Truncating the repulsion without losing the lower bound: the chloromethyl radical with its C–H3 and C–H4 bonds stretched to 1.50 Å, in 6-31G*

The chloromethyl radical (CH₂Cl, SMILES [CH2]Cl), with its C–H3 and C–H4 bonds stretched from 1.07 to 1.50 Å. Its nuclei are fixed at these points, in Å:
C 0 0 −1.083
Cl 0 0 0.593
H3 0 1.319 −1.796
H4 0 −1.319 −1.796
We keep 13 electrons in 30 localized ROHF/6-31G* orbitals of the doublet, and freeze 12 core electrons. Filled in Hartree–Fock: 1 = σ(C–Cl), 2 = σ(C–H3), 3 = σ(C–H4), 4 = s(Cl), 5 = px(Cl), 6 = py(Cl). Half filled: 7 = px(C). Empty: 8 = σ*(C–Cl), 9 = σ*(C–H3), 10 = σ*(C–H4). Outer (empty, and beyond the valence shells): 11–19 = s, px, py, pz, dxy, dyz, dz², dxz, dx²−y² on C; 20–28 = s, px, py, pz, dxy, dyz, dz², dxz, dx²−y² on Cl; 29 = s on H3; 30 = s on H4.

H is the Hamiltonian in these orbitals, defined by its integrals rounded to doubles, and E₀ is its lowest doublet energy, in this finite basis and not the continuum. Energies are in millihartree, measured from the Hartree–Fock energy, rounded to −498.31691 hartree. Hartree–Fock means the solution that our iterations reach, which need not be the lowest. Bounds are proved, rounding errors included, and other numbers are only computed. The bounds are rounded outwards, and the windows between them come from the printed numbers. A solve can stop short of its optimum, usually by under 0.1 millihartree, so two solves of the same program can differ slightly.

A lower bound comes from a semidefinite program that writes H minus the bound as a sum of squares, plus terms that vanish at this electron number and spin. The P, Q and G conditions supply the squares O†O in which O is a sum of terms a_p a_q (P), of terms a†_p a†_q (Q), or of terms a†_p a_q and a constant (G). The T2′ condition supplies (C + u)†(C + u) + (C + v)(C + v)†, whose three-body parts cancel. Here C is a sum of cubic terms a†_p a_q a_r, and u and v are sums of single annihilators. We take the state with S_z = S, and use the terms of T2′ that change S_z by ½. The dual program minimizes the energy over one- and two-electron density matrices that give the vanishing terms a zero mean and no allowed square a negative one. No real state need have these relaxed density matrices.

An upper bound comes from a trial state, for which we try two or more choices of orbitals and starting point, suggested by a rough solve with T2′, and keep the most promising. Apart from the bound, we compute the state's second-order perturbation correction, from a random sample of its terms if there are too many to sum.

A selected-CI trial state of about 1 million determinants in localized orbitals gives E₀ ≤ −297.0, and second-order perturbation theory would lower its energy by 3.8. P, Q and G give E₀ ≥ −394.1, so the window between the bounds is 97.1 wide. Adding T2′ gives E₀ ≥ −304.0, a window of 7.0.

Large calculations often approximate the integrals by a few factors, but simply dropping the rest could move the energy either way. Here is a truncation that can only lower it. As a matrix on the 30·31/2 = 465 pairs of orbitals, (pq|rs) is positive semidefinite, so it is a sum of products L_pq L_rs, with symmetric factors L. Let L̂ = Σ L_pq a†_p a_q, summed over spin. Each factor contributes ½L̂² to H, less a one-electron term that cancels the self-repulsion. We keep every one-electron term. But for all except the first k factors we replace ½L̂² by its tangent ℓL̂ − ½ℓ², which lowers H by the square ½(L̂ − ℓ)². We then bound what is left with P, Q, G and T2′.

With ℓ equal to the trial state's mean of L̂, the loss is, to first order, half the sum of the dropped factors' variances, unless the truncation brings another state down. Any orthogonal mixing of the factors gives the same integrals, so we compare four ways to choose them. For each we show some factors, with their largest elements L_pq in √hartree, and then truncate further and further.

Eigenvectors. Diagonalize the matrix (pq|rs) on ordered pairs, and take the largest eigenvalues first.
factor | largest elements | Σ L_pq² | variance in the trial state
1 | 0.72 at 1,1: σ(C–Cl), σ(C–Cl); 0.72 at 17,17; 0.71 at 18,18 | 11000 | 120
2 | 0.48 at 4,4: s(Cl), s(Cl); 0.46 at 28,28; 0.46 at 24,24 | 3700 | 330
3 | 0.36 at 29,29: outer s(H3), outer s(H3); −0.36 at 30,30; −0.32 at 3,3 | 1400 | 260
5 | 0.21 at 5,4: px(Cl), s(Cl); 0.20 at 12,11; 0.20 at 19,7 | 1100 | 340
30 | 0.11 at 26,6: outer dz²(Cl), py(Cl); −0.09 at 25,1; 0.07 at 25,8 | 110 | 69
52 | 0.09 at 27,26: outer dxz(Cl), outer dz²(Cl); −0.09 at 18,17; −0.03 at 25,24 | 47 | 3.6
60 | 0.07 at 25,25: outer dyz(Cl), outer dyz(Cl); −0.06 at 22,22; 0.05 at 21,5 | 43 | 13
Keeping the first k:
k | largest error in an integral | half the dropped variance in Hartree–Fock | in the trial state | E₀ ≥ | loss
201 | 0.0075 | 0.12 | 0.12 | −304.2 | 0.2
132 | 0.47 | 4.2 | 4.2 | −308.2 | 4.2
93 | 3.3 | 23 | 24 | −327.9 | 23.9
62 | 21 | 83 | 84 | −388.1 | 84.1
52 | 22 | 110 | 110 | −416.3 | 112.3
29 | 26 | 580 | 590 | −906.0 | 602.0

Pivoted Cholesky. Each factor removes the largest remaining diagonal element (pq|pq).
factor | largest elements | Σ L_pq² | variance in the trial state
1 | 0.83 at 17,17: outer dz²(C), outer dz²(C); 0.77 at 18,18; 0.76 at 16,16 | 8900 | 200
2 | 0.73 at 28,28: outer dx²−y²(Cl), outer dx²−y²(Cl); 0.67 at 24,24; 0.64 at 4,4 | 4500 | 240
3 | 0.66 at 30,30: outer s(H4), outer s(H4); 0.45 at 10,10; 0.39 at 3,3 | 1300 | 180
5 | 0.40 at 23,23: outer pz(Cl), outer pz(Cl); 0.21 at 4,4; 0.17 at 22,22 | 600 | 100
13 | 0.28 at 27,27: outer dxz(Cl), outer dxz(Cl); 0.15 at 28,4; 0.12 at 5,5 | 300 | 110
25 | 0.21 at 27,4: outer dxz(Cl), s(Cl); 0.14 at 25,24; 0.14 at 28,27 | 340 | 160
32 | 0.19 at 18,15: outer dxz(C), outer dxy(C); 0.11 at 16,3; 0.11 at 16,2 | 230 | 82
Keeping the first k:
k | largest error in an integral | half the dropped variance in Hartree–Fock | in the trial state | E₀ ≥ | loss
201 | 0.022 | 0.37 | 0.36 | −304.4 | 0.4
132 | 0.80 | 20 | 20 | −323.6 | 19.6
93 | 3.4 | 69 | 66 | −370.2 | 66.2
62 | 13 | 340 | 330 | −641.6 | 337.6
52 | 21 | 500 | 480 | −790.3 | 486.3

Fluctuations in Hartree–Fock. Mix the factors so that their covariance matrix in Hartree–Fock is diagonal, and take the largest variance first. To break ties, we first add 10⁻⁴ times their overlap matrix Σ L_pq L′_pq.
factor | largest elements | Σ L_pq² | variance in the trial state
1 | 0.52 at 17,17: outer dz²(C), outer dz²(C); 0.51 at 15,15; 0.51 at 18,18 | 3500 | 420
2 | 0.47 at 1,1: σ(C–Cl), σ(C–Cl); 0.40 at 24,24; 0.40 at 28,28 | 2300 | 380
3 | 0.28 at 5,4: px(Cl), s(Cl); 0.25 at 24,6; 0.24 at 28,5 | 1000 | 370
5 | 0.49 at 4,4: s(Cl), s(Cl); 0.41 at 26,26; 0.39 at 25,25 | 2100 | 330
10 | 0.34 at 9,9: σ*(C–H3), σ*(C–H3); 0.34 at 10,10; 0.33 at 30,30 | 1200 | 200
54 | 0.08 at 18,18: outer dxz(C), outer dxz(C); 0.07 at 16,16; 0.07 at 15,15 | 72 | 5.4
55 | 0.02 at 21,13: outer px(Cl), outer py(C); 0.02 at 13,5; 0.02 at 15,14 | 16 | 3.8
Keeping the first k:
k | largest error in an integral | half the dropped variance in Hartree–Fock | in the trial state | E₀ ≥ | loss
201 | 0.17 | under 0.001 | 0.045 | −304.1 | 0.1
132 | 17 | 0.015 | 1.3 | −305.4 | 1.4
93 | 34 | 0.92 | 4.9 | −309.3 | 5.3
62 | 240 | 13 | 20 | −325.3 | 21.3
52 | 270 | 32 | 40 | −345.6 | 41.6
29 | 320 | 450 | 460 | −775.5 | 471.5

Fluctuations in the trial state. Do the same with their covariance in the trial state.
factor | largest elements | Σ L_pq² | variance in the trial state
1 | 0.47 at 15,15: outer dxy(C), outer dxy(C); 0.47 at 19,19; 0.46 at 17,17 | 3200 | 420
2 | 0.47 at 1,1: σ(C–Cl), σ(C–Cl); 0.28 at 8,8; 0.26 at 24,24 | 1800 | 390
3 | 0.28 at 5,4: px(Cl), s(Cl); 0.25 at 24,6; 0.24 at 28,5 | 1000 | 370
5 | 0.49 at 4,4: s(Cl), s(Cl); 0.46 at 26,26; 0.45 at 25,25 | 2700 | 330
8 | 0.23 at 26,26: outer dz²(Cl), outer dz²(Cl); 0.22 at 18,7; 0.22 at 4,4 | 1100 | 280
36 | 0.14 at 19,7: outer dx²−y²(C), px(C); −0.07 at 15,9; 0.07 at 15,10 | 94 | 44
44 | 0.09 at 13,7: outer py(C), px(C); 0.08 at 15,11; 0.06 at 12,2 | 71 | 30
Keeping the first k:
k | largest error in an integral | half the dropped variance in Hartree–Fock | in the trial state | E₀ ≥ | loss
201 | 0.080 | 0.0038 | 0.013 | −304.0 | within rounding
132 | 5.6 | 0.16 | 0.46 | −304.5 | 0.5
93 | 42 | 1.7 | 3.8 | −308.0 | 4.0
62 | 240 | 14 | 20 | −324.9 | 20.9
52 | 270 | 32 | 40 | −345.3 | 41.3
29 | 330 | 450 | 460 | −774.2 | 470.2

The point ℓ can matter too. Any other choice adds ½ Σ (⟨L̂⟩ − ℓ)² to the first-order loss. Keeping 132 eigenvectors:
ℓ for each factor | that addition, in the trial state | E₀ ≥ | loss
its mean in the trial state | 0 | −308.2 | 4.2
its mean in Hartree–Fock | 0.0017 | −308.3 | 4.3
0 | 1.2 | −309.4 | 5.4

Among these tries, the fewest factors that still beat P, Q and G on the whole H are 52 for Hartree–Fock fluctuations, 52 for trial-state fluctuations, 62 for eigenvectors and 93 for Cholesky factors.